Twisting H₆⁵⁺

In shape I: Nuclei 1–3 (charge 1) are at height z = 0.64, 1.6 from the z axis, at azimuths 0°, 120° and 240°; nuclei 4–6 (charge 1) are at height z = −0.64, 1.6 from the z axis, at azimuths 0°, 120° and 240°. They are held fixed. The last azimuths are increased by 20° in II, 40° in III and 60° in IV. An electron in ℝ³ has H = −½Δ − Σ Zᵢ/rᵢ in atomic units, Zᵢ being the 6 charges and rᵢ its distances to them. How do I, II, III and IV rank by the ground energy E, and by E + U with the nuclear repulsion U?

Bounds are rounded outwards (lower ones down, upper ones up). Differences and the percentage come from the printed bounds.

First, each one's point group, its repulsion, and the upper bound from an atomic orbital exp(−Zᵢrᵢ) on the best site:
I (D₃h): U = 3/1.28 + 6/√7.68 + 6/√9.3184 is in [6.4743, 6.4744]. Site 1 feels the potential 1/1.28 + 2/2.77 + 2/3.05 ≈ 2.16, and gives E ≤ −2.50.
II (D₃): U = 3/1.395412 + 3/2.765408 + 6/√7.68 + 3/3.268111 is in [6.3177, 6.3178]. Site 1 feels the potential 1/1.40 + 1/2.77 + 2/2.77 + 1/3.27 ≈ 2.10, and gives E ≤ −2.48.
III (D₃): U = 3/1.684118 + 3/2.422668 + 6/√7.68 + 3/3.401415 is in [6.0667, 6.0668]. Site 1 feels the potential 1/1.68 + 1/2.42 + 2/2.77 + 1/3.40 ≈ 2.02, and gives E ≤ −2.44.
IV (D₃d): U = 6/√4.1984 + 6/√7.68 + 3/√11.8784 is in [5.9637, 5.9638]. Site 1 feels the potential 2/2.05 + 2/2.77 + 1/3.45 ≈ 1.99, and gives E ≤ −2.42.

By Lieb's monotonicity theorem, E can't fall if none of the 15 distances shrinks. No matching of equal nuclei does that for any two of I, II, III and IV.

Write E = −k²/2. Relative to −½Δ + k²/2, each k/rᵢ has the eigenvalue 1/n on the nth shell of Sturmians (hydrogen orbitals with exponent k) about its site. Raising these to 1/(N+1) past shell N can only strengthen the attraction, and dropping them only weaken it, so finite matrices enclose E (Birman–Schwinger). The table has these enclosures, and how many of the 6 pairs they order.
N | I | II | III | IV | by E | by E+U | time
2 | [−3.92, −1.89] | [−3.86, −1.87] | [−3.76, −1.84] | [−3.71, −1.82] | 0 | 0 | 30 ms
4 | [−3.06, −2.79] | [−3.03, −2.79] | [−2.99, −2.78] | [−2.97, −2.78] | 0 | 4 | 20 ms
6 | [−2.999, −2.945] | [−2.979, −2.932] | [−2.946, −2.908] | [−2.931, −2.897] | 2 | 6 | 40 ms
8 | [−2.989, −2.970] | [−2.970, −2.953] | [−2.938, −2.922] | [−2.924, −2.909] | 4 | 6 | 90 ms
12 | [−2.9844, −2.9788] | [−2.9658, −2.9605] | [−2.9338, −2.9290] | [−2.9199, −2.9154] | 6 | 6 | 0.6 s

With the best bounds above, the differences in E are II − I in [0.013, 0.024], III − II in [0.026, 0.037] and IV − III in [0.0091, 0.0184]. So I < II < III < IV. The widest enclosure is 9.5% of the least difference between I and IV, 0.0589. The differences in E + U are III − IV in [0.0845, 0.0940], II − III in [0.214, 0.225] and I − II in [0.132, 0.144]. So IV < III < II < I.